A one-dimensional cluster A₂B₂C with contact forces

The real line holds two bosons A of mass 1, two bosons B of mass 1 and one particle C of mass 4. H = Σpᵢ²/2mᵢ + Σgᵢⱼδ(xᵢ − xⱼ) over ten pairs (ħ = 1), where g(AA) = −1, g(AB) = −3, g(AC) = 1, g(BB) = −1 and g(BC) = −2. Is A₂B₂C stable, and where is the bottom E of its spectrum?

Decimal bounds, including those on the margin of stability, are rounded outwards (lower ones down, upper ones up). Percentages come from the printed bounds.

A pair of reduced mass μ has the cusp exp(−κ|x|), with κ = −μg: κ(AA) = 1 × 1/2 = 1/2, κ(AB) = 3 × 1/2 = 3/2, κ(AC) = −1 × 4/5 = −4/5, κ(BB) = 1 × 1/2 = 1/2 and κ(BC) = 2 × 4/5 = 8/5. So A₂ is bound at −½ × 1/2 × 1 = −1/4, AB is bound at −½ × 3/2 × 3 = −9/4, B₂ is bound at −½ × 1/2 × 1 = −1/4 and BC is bound at −½ × 8/5 × 2 = −8/5.

Hall–Post: the internal kinetic energy is the sum of the pairs' relative ones with weights (mᵢ + mⱼ)/8, and each weight divides that pair's energy. Dropping the AC repulsion leaves E ≥ −(1/4)/(1/4) − 4 × (9/4)/(1/4) − (1/4)/(1/4) − 2 × (8/5)/(5/8) = −1078/25 = −43.1200.

Barta: E is at least the least Hψ/ψ of any positive ψ. The product ψ of the ten cusps cancels every δ, and decays in each gap at the rate a = Σκ of the pairs spanning it. With vᵢ = −∂ᵢ ln ψ/mᵢ, the 16 orderings up to reflection have
ordering | a | v | Hψ/ψ = −Σ½mv² | probability, rounded to sum to 1
AABBC | 27/10, 22/5, 7/2, 8/5 | −27/10, −17/10, 9/10, 19/10, 2/5 | −381/50 | 0.1886
AABCB | 27/10, 22/5, 7/2, 51/10 | −27/10, −17/10, 9/10, −2/5, 51/10 | −941/50 | 0.0592
AACBB | 27/10, 22/5, 46/5, 51/10 | −27/10, −17/10, −6/5, 41/10, 51/10 | −1469/50 | 0.0225
ABABC | 27/10, 24/5, 7/2, 8/5 | −27/10, −21/10, 13/10, 19/10, 2/5 | −441/50 | 0.1729
ABACB | 27/10, 24/5, 7/2, 51/10 | −27/10, −21/10, 13/10, −2/5, 51/10 | −1001/50 | 0.0542
ABBAC | 27/10, 24/5, 59/10, 8/5 | −27/10, −21/10, −11/10, 43/10, 2/5 | −801/50 | 0.1026
ABBCA | 27/10, 24/5, 59/10, 27/10 | −27/10, −21/10, −11/10, 4/5, 27/10 | −569/50 | 0.0608
ABCAB | 27/10, 24/5, 24/5, 51/10 | −27/10, −21/10, 0, −3/10, 51/10 | −189/10 | 0.0395
ABCBA | 27/10, 24/5, 24/5, 27/10 | −27/10, −21/10, 0, 21/10, 27/10 | −117/10 | 0.0374
ACABB | 27/10, 59/10, 46/5, 51/10 | −27/10, −4/5, −33/10, 41/10, 51/10 | −1589/50 | 0.0168
ACBAB | 27/10, 59/10, 24/5, 51/10 | −27/10, −4/5, 11/10, −3/10, 51/10 | −929/50 | 0.0322
BAABC | 51/10, 24/5, 7/2, 8/5 | −51/10, 3/10, 13/10, 19/10, 2/5 | −801/50 | 0.0915
BAACB | 51/10, 24/5, 7/2, 51/10 | −51/10, 3/10, 13/10, −2/5, 51/10 | −1361/50 | 0.0287
BABAC | 51/10, 24/5, 59/10, 8/5 | −51/10, 3/10, −11/10, 43/10, 2/5 | −1161/50 | 0.0543
BACAB | 51/10, 24/5, 24/5, 51/10 | −51/10, 3/10, 0, −3/10, 51/10 | −261/10 | 0.0105
BBAAC | 51/10, 46/5, 59/10, 8/5 | −51/10, −41/10, 33/10, 43/10, 2/5 | −1821/50 | 0.0283
The least value, in BBAAC, proves E ≥ −1821/50 = −36.4200. The probabilities go as 1/Πa, halved for ABCBA and BACAB with no separate mirror image, and averaging with their unrounded values gives E ≤ −15.2877.

The v need not be a gradient. Squaring ∂ᵢ + mᵢvᵢ proves E ≥ −max Σ½mv² whenever the separation speeds of two neighbours, before and after their exchange, add up to at least −2g: 2 for AA, 6 for AB, −2 for AC, 2 for BB and 4 for BC. The optimum rounds to this, with v reversed and negated in mirror images.
ordering | v | Σ½mv²
AABBC | −4.1, −3.1, 0.54, 1.54, 1.28 | 17.8184
AABCB | −3.25, −2.25, 0.31, 0.19, 4.45 | 17.834
AACBB | −2.04, −1.04, −1.03, 3.09, 4.09 | 17.8815
ABABC | −4.6, −2.28, 0.08, 1.73, 1.26 | 17.85405
ABACB | −3.43, −1.61, 1.83, −0.25, 4.22 | 17.88215
ABBAC | −4.12, −1.33, −0.33, 4.02, 0.43 | 17.8761
ABBCA | −4.29, −1.97, −0.97, 1.13, 2.72 | 17.86595
ABCAB | −3.46, −2.02, 0.2, 0.28, 4.41 | 17.86925
ABCBA | −3.77, −1.9, 0, 1.9, 3.77 | 17.8229
ACABB | −1.6, −0.66, −2.67, 2.95, 3.95 | 17.86815
ACBAB | −2.54, −1.03, 0.75, 1.13, 4.81 | 17.83535
BAABC | −4.99, −1.31, −0.31, 1.83, 1.19 | 17.8628
BAACB | −3.96, 0.22, 1.22, −0.43, 4.21 | 17.84105
BABAC | −4.33, −1.12, 0.03, 3.89, 0.38 | 17.85695
BACAB | −4.21, 0.35, 0, −0.35, 4.21 | 17.8466
BBAAC | −3.67, −2.67, 2.18, 3.18, 0.24 | 17.8465
In ABACB, for instance, AB has 1.82 + 4.18 = 6 with BAACB, BA has 3.44 + 2.56 = 6 with AABCB, AC has −2.08 + 0.08 = −2 with ABCAB and CB has 4.47 − 0.47 = 4 with ABABC. Hence E ≥ −17.88215.

For an upper bound, let the rate in a gap depend freely on the two groups that it separates: a = 3.4 for A–AB₂C, 4.6 for B–A₂BC, 3.1 for C–A₂B₂, 5.5 for A₂–B₂C, 5.4 for AB–ABC, 6.3 for AC–AB₂, 8.1 for B₂–A₂C and 4.8 for BC–A₂B.
ordering | probability | v | Σ½mv² | contacts Σga
AABBC | 0.1042 | −3.4, −2.1, 0.7, 1.7, 0.775 | 10.88 | −3.4 − 16.5 − 4.8 − 6.2 = −30.9
AABCB | 0.0702 | −3.4, −2.1, 0.7, 0.05, 4.6 | 18.82 | −3.4 − 16.5 − 9.6 − 9.2 = −38.7
AACBB | 0.0416 | −3.4, −2.1, −0.65, 3.5, 4.6 | 25.54 | −3.4 + 5.5 − 16.2 − 4.6 = −18.7
ABABC | 0.1061 | −3.4, −2, 0.6, 1.7, 0.775 | 10.61 | −10.2 − 16.2 − 14.4 − 6.2 = −47
ABACB | 0.0715 | −3.4, −2, 0.6, 0.05, 4.6 | 18.55 | −10.2 − 16.2 + 4.8 − 9.2 = −30.8
ABBAC | 0.0809 | −3.4, −2, −0.9, 3.2, 0.775 | 14.51 | −10.2 − 5.4 − 18.9 + 3.1 = −31.4
ABBCA | 0.0737 | −3.4, −2, −0.9, 0.725, 3.4 | 15.02 | −10.2 − 5.4 − 12.6 + 3.4 = −24.8
ABCAB | 0.0636 | −3.4, −2, 0, 0.8, 4.6 | 18.68 | −10.2 − 10.8 + 5.4 − 13.8 = −29.4
ABCBA | 0.0430 | −3.4, −2, 0, 2, 3.4 | 15.56 | −10.2 − 10.8 − 10.8 − 10.2 = −42
ACABB | 0.0363 | −3.4, −0.725, −1.8, 3.5, 4.6 | 25.16 | 3.4 + 6.3 − 24.3 − 4.6 = −19.2
ACBAB | 0.0545 | −3.4, −0.725, 0.9, 0.8, 4.6 | 18.14 | 3.4 − 12.6 − 16.2 − 13.8 = −39.2
BAABC | 0.0784 | −4.6, −0.8, 0.6, 1.7, 0.775 | 13.73 | −13.8 − 5.4 − 14.4 − 6.2 = −39.8
BAACB | 0.0529 | −4.6, −0.8, 0.6, 0.05, 4.6 | 21.67 | −13.8 − 5.4 + 4.8 − 9.2 = −23.6
BABAC | 0.0598 | −4.6, −0.8, −0.9, 3.2, 0.775 | 17.63 | −13.8 − 16.2 − 18.9 + 3.1 = −45.8
BACAB | 0.0235 | −4.6, −0.8, 0, 0.8, 4.6 | 21.80 | −13.8 + 5.4 + 5.4 − 13.8 = −16.8
BBAAC | 0.0398 | −4.6, −3.5, 1.8, 3.2, 0.775 | 24.65 | −4.6 − 24.3 − 6.3 + 3.1 = −32.1
The unrounded entries give E ≤ −16.7842, and sums of 3, 8 and 24 such functions, with identical particles told apart and then symmetrized, give −16.9203, −17.0519 and −17.1219 (3.9 s).

Against E ≤ −17.1219, relative gaps are 152% for Hall–Post, 113% for Barta and 4.3% for the unrounded v, whose bound is −17.8552 (50 ms). Dropping the AC repulsion lowers that to −20.598. Uncertified, the optimum's multipliers (and the trial state) give probability 0.072 (0.093) to ABABC, 0.068 (0.086) to AABBC and 0.066 (0.076) to BAABC, the trial state's three likeliest orderings, while ⟨δ⟩ is 1.64 (1.67) for AA, 2.12 (2.08) for AB, 0.98 (1.30) for AC, 1.91 (1.87) for BB and 2.16 (2.08) for BC.

The same bound on the fragments gives thresholds of at least −14.1598 for C + A₂B₂, at least −10.0293 for A + AB₂C, at least −7.4196 for BC + A₂B, at least −7.0894 for B + A₂BC, at least −6.0426 for AB + ABC, at least −5.8196 for AC + AB₂, at least −4.4800 for A₂ + B₂C and at least −0.5000 for B₂ + A₂C. So A₂B₂C is stable, by at least 2.9621, or about 17% of |E|.